Checking a proposed bound for the XYZ model on an open chain of three sites

Each site has a spin ½ with Pauli matrices X, Y, Z, and a string is a product of these. A bound on the lowest eigenvalue E₀ is claimed by adding the numbered lines. Is the proof sound, and is the claim true?
  (a) H = 3X₁X₂ + 3X₂X₃ + Y₁Y₂ + Y₂Y₃ + Z₁Z₂ + Z₂Z₃
    (1) 3X₁X₂ + Y₁Y₂ + Z₁Z₂ ≥ −3, as the strings commute, and their product keeps the three terms from all being negative
    (2) 3X₂X₃ ≥ −3
    (3) Z₂Z₃ ≥ −1
    (4) Y₂Y₃ ≥ −1
    Claim: E₀ ≥ −8
  (b) H = 3X₁X₂ + 3X₂X₃ + 2Y₁Y₂ + 2Y₂Y₃ + 3Z₁Z₂ + 3Z₂Z₃
    (1) 3X₂X₃ + 2Y₂Y₃ + 3Z₂Z₃ ≥ −4, as one term is frustrated
    (2) 3X₁X₂ ≥ −3
    (3) 3Z₁Z₂ ≥ −3
    (4) 2Y₁Y₂ ≥ −2
    Claim: E₀ ≥ −12
  (c) H = −3X₁X₂ − 3X₂X₃ − Y₁Y₂ − Y₂Y₃ + 4Z₁Z₂ + 4Z₂Z₃
    (1) −3X₁X₂ + 4Z₂Z₃ ≥ −5, as these anticommute
    (2) 4Z₁Z₂ − 3X₂X₃ ≥ −5, as these anticommute
    (3) −Y₁Y₂ ≥ −1
    (4) −Y₂Y₃ ≥ −1
    Claim: E₀ ≥ −12
  (d) H = −2X₁X₂ − 2X₂X₃ − Y₁Y₂ − Y₂Y₃ + 2Z₁Z₂ + 2Z₂Z₃
    (1) −2X₂X₃ − Y₂Y₃ + 2Z₂Z₃ ≥ −3, as one term is frustrated
    (2) −2X₁X₂ ≥ −2
    (3) 2Z₁Z₂ ≥ −2
    (4) −Y₁Y₂ ≥ −1
    Claim: E₀ ≥ −8

Proved bounds are rounded outwards (lower ones down, upper ones up). Percentages come from the rounded numbers as printed.

(a) Line by line:
(1) (X₁X₂)(Y₁Y₂) = −Z₁Z₂, so when the first two terms are negative the third is negative too. The least value is −5, not −3.
(2) (3X₂X₃)² = 9, so the minimum is −3.
(3) (Z₂Z₃)² = 1, so the minimum is −1.
(4) (Y₂Y₃)² = 1, so the minimum is −1.
The left sides add up to H. With line (1) corrected, the argument proves only E₀ ≥ −5 − 3 − 1 − 1 = −10, against the claimed −8.

For an upper bound, take the state (unnormalized, with Z = 1 on ↑):
  |↑↑↑⟩ − 2|↑↓↓⟩ + 3|↓↑↓⟩ − 2|↓↓↑⟩ on sites 1, 2 and 3, with ⟨X₁X₂⟩ = ⟨X₂X₃⟩ = −8/9, ⟨Y₁Y₂⟩ = ⟨Z₁Z₂⟩ = ⟨Y₂Y₃⟩ = ⟨Z₂Z₃⟩ = −4/9
This gives ⟨H⟩ = 3·(−8/9) + 3·(−8/9) − 4/9 − 4/9 − 4/9 − 4/9 = −64/9 ≤ −7.1111. That does not contradict the claim.

On any set of mutually anticommuting strings P, Σ⟨P⟩² ≤ 1, because the operator Σ⟨P⟩P has the mean Σ⟨P⟩² and squares to that same number. These inequalities can be added with weights. The weighted sets
  1 × {X₂X₃, Z₁Z₂}
  1 × {X₂X₃, Y₁Y₂}
  1 × {X₁X₂, Z₂Z₃}
  1 × {X₁X₂, Y₂Y₃}
add up to 2⟨X₁X₂⟩² + 2⟨X₂X₃⟩² + ⟨Y₁Y₂⟩² + ⟨Y₂Y₃⟩² + ⟨Z₁Z₂⟩² + ⟨Z₂Z₃⟩² ≤ 4. By Cauchy–Schwarz, with each squared coupling divided by its coefficient in that sum,
  ⟨H⟩² ≤ 4·(9/2 + 9/2 + 1 + 1 + 1 + 1) = 52,
so E₀ ≥ −2√13 ≥ −7.2112. The claim is true, though its proof was not sound.

Hence −7.2112 ≤ E₀ ≤ −7.1111, a gap of 1.4% of the trial energy's depth below the spectrum's mean (at 0). Numerically (uncertified) E₀ ≈ −7.1231, so the lower bound has 88% of the slack.

(b) Line by line:
(1) (X₂X₃)(Y₂Y₃) = −Z₂Z₃, so when the first two terms are negative the third is negative too. The least value is −8, not −4.
(2) (3X₁X₂)² = 9, so the minimum is −3.
(3) (3Z₁Z₂)² = 9, so the minimum is −3.
(4) (2Y₁Y₂)² = 4, so the minimum is −2.
The left sides add up to H. With line (1) corrected, the argument proves only E₀ ≥ −8 − 3 − 3 − 2 = −16, against the claimed −12.

For an upper bound, take the state:
  |↑↓↓⟩ − 2|↓↑↓⟩ + |↓↓↑⟩ on sites 1, 2 and 3, with ⟨X₁X₂⟩ = ⟨Y₁Y₂⟩ = ⟨Z₁Z₂⟩ = ⟨X₂X₃⟩ = ⟨Y₂Y₃⟩ = ⟨Z₂Z₃⟩ = −2/3
This gives ⟨H⟩ = 3·(−2/3) + 3·(−2/3) + 2·(−2/3) + 2·(−2/3) + 3·(−2/3) + 3·(−2/3) = −32/3 ≤ −10.6666. That does not contradict the claim.

The weighted sets
  3 × {X₂X₃, Z₁Z₂}
  1 × {X₁X₂, Z₂Z₃}
  2 × {Y₁Y₂, Z₂Z₃}
  2 × {X₁X₂, Y₂Y₃}
add up to 3⟨X₁X₂⟩² + 3⟨X₂X₃⟩² + 2⟨Y₁Y₂⟩² + 2⟨Y₂Y₃⟩² + 3⟨Z₁Z₂⟩² + 3⟨Z₂Z₃⟩² ≤ 8. By Cauchy–Schwarz,
  ⟨H⟩² ≤ 8·(9/3 + 9/3 + 4/2 + 4/2 + 9/3 + 9/3) = 128,
so E₀ ≥ −8√2 ≥ −11.3138. The claim is true, though its proof was not sound.

Hence −11.3138 ≤ E₀ ≤ −10.6666, a gap of 6.1% of the trial energy's depth below the spectrum's mean (at 0). Numerically E₀ ≈ −10.7178, so the lower bound has 92% of the slack.

(c) Line by line:
(1) (−3X₁X₂ + 4Z₂Z₃)² = 25, so the minimum is −5.
(2) (4Z₁Z₂ − 3X₂X₃)² = 25, so the minimum is −5.
(3) (−Y₁Y₂)² = 1, so the minimum is −1.
(4) (−Y₂Y₃)² = 1, so the minimum is −1.
The left sides add up to H. So the proof is sound, and E₀ ≥ −12.

For an upper bound, take the state:
  3|↑↑↓⟩ + 7|↑↓↑⟩ − |↑↓↓⟩ + 3|↓↑↑⟩ − 3|↓↑↓⟩ − |↓↓↑⟩ + |↓↓↓⟩ on sites 1, 2 and 3, with ⟨X₁X₂⟩ = ⟨X₂X₃⟩ = 54/79, ⟨Y₁Y₂⟩ = ⟨Y₂Y₃⟩ = 42/79, ⟨Z₁Z₂⟩ = ⟨Z₂Z₃⟩ = −57/79
This gives ⟨H⟩ = −3·(54/79) − 3·(54/79) − 42/79 − 42/79 + 4·(−57/79) + 4·(−57/79) = −864/79 ≤ −10.9367.

Hence −12 ≤ E₀ ≤ −10.9367, a gap of 9.7% of the trial energy's depth below the spectrum's mean (at 0). Numerically E₀ ≈ −11.0193, so the lower bound has 92% of the slack.

(d) Line by line:
(1) (−X₂X₃)(−Y₂Y₃) = −Z₂Z₃, so when the first two terms are negative the third is negative too. The least value is −5, not −3.
(2) (−2X₁X₂)² = 4, so the minimum is −2.
(3) (2Z₁Z₂)² = 4, so the minimum is −2.
(4) (−Y₁Y₂)² = 1, so the minimum is −1.
The left sides add up to H. With line (1) corrected, the argument proves only E₀ ≥ −5 − 2 − 2 − 1 = −10, against the claimed −8.

For an upper bound, start from the uniform mixture with X₁X₂ = 1, Z₁Z₂ = −1. With c = cos θ and s = sin θ, U = exp(iθG/2) has U†PU = cP + i·sPG if P anticommutes with G. Apply U in turn for
  G = X₁Y₂Z₃, c₁ = 4/5, s₁ = −3/5
  G = Z₁Y₂X₃, c₂ = 21/29, s₂ = 20/29
  G = X₁Z₂Y₃, c₃ = 40/41, s₃ = −9/41
Only products of the fixed strings have nonzero means in the starting state, so ⟨X₁X₂⟩ = c₁c₃ − s₁s₂s₃ = 20/29, ⟨X₂X₃⟩ = s₂ = 20/29, ⟨Y₁Y₂⟩ = c₁c₂ = 84/145, ⟨Y₂Y₃⟩ = −s₁s₂c₃ − c₁s₃ = 84/145, ⟨Z₁Z₂⟩ = −c₂c₃ = −840/1189, ⟨Z₂Z₃⟩ = s₁c₃ + c₁s₂s₃ = −840/1189. This gives ⟨H⟩ = −2·(20/29) − 2·(20/29) − 84/145 − 84/145 + 2·(−840/1189) + 2·(−840/1189) ≤ −6.7431. That does not contradict the claim.

The weighted sets
  2 × {X₂X₃, Z₁Z₂}
  1 × {X₁X₂, Z₂Z₃}
  1 × {Y₁Y₂, Z₂Z₃}
  1 × {X₁X₂, Y₂Y₃}
add up to 2⟨X₁X₂⟩² + 2⟨X₂X₃⟩² + ⟨Y₁Y₂⟩² + ⟨Y₂Y₃⟩² + 2⟨Z₁Z₂⟩² + 2⟨Z₂Z₃⟩² ≤ 5. By Cauchy–Schwarz,
  ⟨H⟩² ≤ 5·(4/2 + 4/2 + 1 + 1 + 4/2 + 4/2) = 50,
so E₀ ≥ −5√2 ≥ −7.0711. The claim is true, though its proof was not sound.

Hence −7.0711 ≤ E₀ ≤ −6.7431, a gap of 4.9% of the trial energy's depth below the spectrum's mean (at 0). Numerically E₀ ≈ −6.7446, so the lower bound has over 99% of the slack.